Ising triangular-lattice fragment of seven spins with a mode that stretches one bond and shortens another

With Pauli matrices X, Y, Z, and no cut-off on the quanta, whose energy is the unit,
H = h + a†a + gV(a + a†), g = 0.8,
h = 0.5(X₁ + X₂ + X₃ + X₄ + X₅ + X₆ + X₇) + 0.5(Z₁Z₂ + Z₂Z₃ + Z₂Z₄ + Z₂Z₇ + Z₃Z₄ + Z₄Z₅ + Z₄Z₇ + Z₅Z₆),
V = −Z₁Z₂ + Z₂Z₃.
Enclose the lowest energy E.

Bounds are rounded outwards (lower ones down, upper ones up). Gaps come from the printed numbers.

h has the lowest level −4.327. With |A|² = A†A, dropping |a + gV|² leaves h − 0.64V² ≥ −6.116, where
V² = 2 − 2Z₁Z₃.
The bound ignores the commutators
C = [h, V] = i(Y₁Z₂ + Z₁Y₂ − Y₂Z₃ − Z₂Y₃),
D = [V, C] = −2(X₁ + X₃) − 4X₂ + 4Z₁X₂Z₃,
C†C = 4 + 2(X₁X₂ − Y₁Y₃ − Z₁Z₃ + X₂X₃).

Eigenstates have ⟨[H, Va]⟩ = ⟨(C − V)a − gV²⟩ = 0. Adding cg times this and its adjoint turns the square into |a + g(1 − c)V − gcC|², and leaves h − g²[(1 + c²)V² − c(1 − c)D + c²C†C]. Its lowest level, a lower bound on E for any c, is at least −5.965 at c = 0.03, −5.881 at 0.05, −5.742 at 0.1, −5.795 at 0.15 and −5.995 at 0.2 (near the best of eleven values tried, 50 ms in all). For c = 0.1 the operator is
h − 0.6464V² + 0.0576D − 0.0064C†C = −1.3184 + 0.3848(X₁ + X₃) + 0.2696X₂ + 0.5(X₄ + X₅ + X₆ + X₇) − 0.0128(X₁X₂ − Y₁Y₃ + X₂X₃) + 0.5(Z₁Z₂ + Z₂Z₃ + Z₂Z₄ + Z₂Z₇ + Z₃Z₄ + Z₄Z₅ + Z₄Z₇ + Z₅Z₆) + 1.3056Z₁Z₃ + 0.2304Z₁X₂Z₃.

The adiabatic bound works with the coordinate q = (a + a†)/2 instead. The zero-point energy of an oscillator of frequency κ gives a†a ≥ (1 − κ²)q² − (1 − κ)/2, and what is left can be minimized at each q. The lowest level of h + 1.6qV is concave in q, so it lies above its chords, and its slope is at most 3.2 in size. At q = −2, −1.75, …, 2 it is at least −9.466, −8.68, −7.898, −7.123, −6.362, −5.628, −4.961, −4.485, −4.327, −4.425, −4.787, −5.38, −6.083, −6.831, −7.598, −8.376, −9.16. With κ = 0.1 the worst piece is −3.206 + 3.128q + 0.99q² − 0.45, at q ≈ −1.580, so E ≥ −6.127. A finer and wider grid gives −6.126 at κ = 0.1, and a coherent state at q = −1.5625 gives E ≤ −5.650.

Ritz gives −4.706 with 1 quantum, −5.043 with 2, −5.482 with 4 and −5.6614 with 8. From below, E ≥ x if every 128×128 pivot Fₙ = h + n − x − (n + 1)g²VFₙ₊₁⁻¹V is positive, where a completed square shows Fₙ ≥ n/2 for large n. With that and Ritz at 26 quanta, E is in [−5.6661232, −5.6661231] (0.4 s). Relative to the shift from h's level (≈ 1.34) the gaps are 34% (square), 5.7% (commutator) and 34% (adiabatic).

uncertified means | h | V² | D | C†C
lowest level at c = 0 | −3.80 | 3.62 | 8.57 | 6.51
at c = 0.1 | −3.59 | 3.73 | 5.21 | 6.31
Ritz state, with ⟨a†a⟩ ≈ 2.4 | −3.25 | 3.89 | 1.80 | 6.32

As g varies, with the lower bounds on the left:
g | square | commutator (c) | adiabatic (κ) | E | coherent state
0.2 | −4.388 | −4.361 (0.2) | −4.379 (0.9) | [−4.348, −4.347] | −4.326
0.4 | −4.620 | −4.491 (0.2) | −4.530 (0.6) | [−4.428, −4.427] | −4.327
0.6 | −5.163 | −4.845 (0.2) | −5.084 (0.2) | [−4.728, −4.727] | −4.633
0.8 | −6.116 | −5.742 (0.1) | −6.126 (0.1) | [−5.667, −5.666] | −5.650
1.2 | −9.171 | −8.817 (0.05) | −9.273 (0.05) | [−8.786, −8.785] | −8.783
1.6 | −13.598 | −13.280 (0.03) | −13.740 (0) | [−13.241, −13.240] | −13.236